Coupled CH₃ and CD₃ tops in 2,5-dimethylthiophene

In 2,5-dimethylthiophene (SMILES Cc1ccc(C)s1), top 1 is a CH₃ on C and top 2 a CD₃ on C. Let φᵢ be top i's angle from the potential's minimum, right-handed about the bond that points out to it. With pᵢ = −i∂/∂φᵢ, yᵢ = 1 − cos 3φᵢ and sᵢ = sin 3φᵢ, the model on the torus is, in cm⁻¹,

H = 5.45p₁² + 2.81p₂² − 0.32p₁p₂ + 92y₁ + 92y₂ − 4y₁y₂ − s₁s₂.

The potential was fitted to MP2/def2-TZVP energies of relaxed structures (rms error 10 cm⁻¹), and the kinetic terms come from the moments of inertia; the rounded numbers define H. Each pᵢ is conserved modulo 3. Let E(σ₁,σ₂) be the lowest level with pᵢ ≡ σᵢ, and bound E(0,0), E(1,0), E(0,1), E(1,1) and E(1,−1) well enough to order them. All claims are about this model, not about experiment.

Bounds, including derived ones and the separated tops' levels, are rounded outwards (lower ones down, upper ones up), unless marked ≈. The percentage comes from the printed numbers.

First separate the tops, using −0.32p₁p₂ ≥ −0.16(p₁² + p₂²), −4y₁y₂ ≥ −2(y₁² + y₂²) and −s₁s₂ ≥ −0.5(s₁² + s₂²), with y² = 2y − s². Then H ≥ h₁ + h₂, with h₁ = 5.29p₁² + 88y₁ + 1.5s₁² and h₂ = 2.65p₂² + 88y₂ + 1.5s₂². Plane waves with a bounded tail give their two lowest levels from below: h₁ has 42.902 and 123.836 for σ = 0, and 43.141 and 119.02 for σ = ±1; h₂ has 31.23 and 90.055 for σ = 0, and 31.239 and 89.764 for σ = ±1. The sum of the two tops' lowest levels bounds a sector's lowest level. The smaller sum with one top excited, β, bounds its next level.

sector | separable bound | β
(0,0) | 74.132 | 132.957
(1,0) | 74.371 | 133.196
(0,1) | 74.141 | 132.666
(1,1) | 74.38 | 132.905
(1,−1) | 74.38 | 132.905

Against the upper bound E(0,0) ≤ 76.2477327 found below, this is 2.12 too low (2.8% of E(0,0), in 400 ms), whereas the product state closest to the last Ritz vector below gives E(0,0) ≤ 76.2568, 0.0091 higher. Switching on one coupling at a time (uncertified), −0.32p₁p₂ moves the level by −0.014 and leaves a slack of 1.5; −4y₁y₂ moves the level by −0.20 and leaves a slack of 0.37; −s₁s₂ moves the level by −0.00063 and leaves a slack of 0.31.

In waves with pᵢ = σᵢ + 3kᵢ, the diagonal is the kinetic energy plus 180, and the elements for a step in (p₁, p₂) are −44 for ±(3, 0), −44 for ±(0, 3), −0.75 for ±(3, 3) and −1.25 for ±(3, −3). Keep |kᵢ| ≤ M. The Ritz vector's mean and variance, evaluated exactly, go into Temple's inequality with β. In the table it first beats the separable bound at M = 2, where it is 76.573 − 98.579/(132.957 − 76.573) ≈ 74.82 for E(0,0). Differences between sectors are taken before the levels' bounds are rounded.

M | E(0,0) | E(1,0) − E(0,0) | E(0,1) − E(0,0) | E(1,1) − E(1,−1) | time
1 | [53, 85] | [−34, 33] | [−32, 33] | [−38, 38] | –
2 | [74.8, 76.6] | [−1.9, 2.1] | [−2.2, 2.0] | [−2.8, 2.8] | 20 ms
3 | [76.212, 76.253] | [0.197, 0.285] | [−0.06, 0.06] | [−0.09, 0.09] | 30 ms
4 | [76.24739, 76.24777] | [0.24345, 0.24424] | [0.0096, 0.0111] | [−0.0011, 0.0010] | 60 ms
5 | [76.2477311, 76.2477328] | [0.24386, 0.24387] | [0.010595, 0.010603] | [−5.0×10⁻⁵, −3.8×10⁻⁵] | 200 ms
6 | [76.2477326, 76.2477327] | [0.24386, 0.24387] | [0.010600, 0.010601] | [−4.3626×10⁻⁵, −4.3596×10⁻⁵] | 100 ms

The sign of E(1,0) − E(0,0) is fixed at M = 3, the sign of E(0,1) − E(0,0) is fixed at M = 4 and the sign of E(1,1) − E(1,−1) is fixed at M = 5. The last row's bounds also put E(1,0) − E(0,1) in [0.23326, 0.23327] and E(1,1) − E(1,0) in [0.010553, 0.010554], so the order in 2,5-dimethylthiophene is E(0,0) < E(0,1) < E(1,0) < E(1,1) < E(1,−1). The splitting E(1,0) − E(0,0) is 7.3107 to 7.3111 GHz. For independent tops the splittings would add; here the mean of E(1,±1) departs from that by an amount in [−2.55×10⁻⁵, −2.54×10⁻⁵]. Alone, and uncertified, −0.32p₁p₂ would make E(1,1) − E(1,−1) equal to −3.7×10⁻⁵, and −s₁s₂ to 1.6×10⁻¹¹.

Gaps and ratios use the printed bounds unless stated. Intermediate decimals and uncertified values are each rounded from full precision. The conclusions use the row M = 6.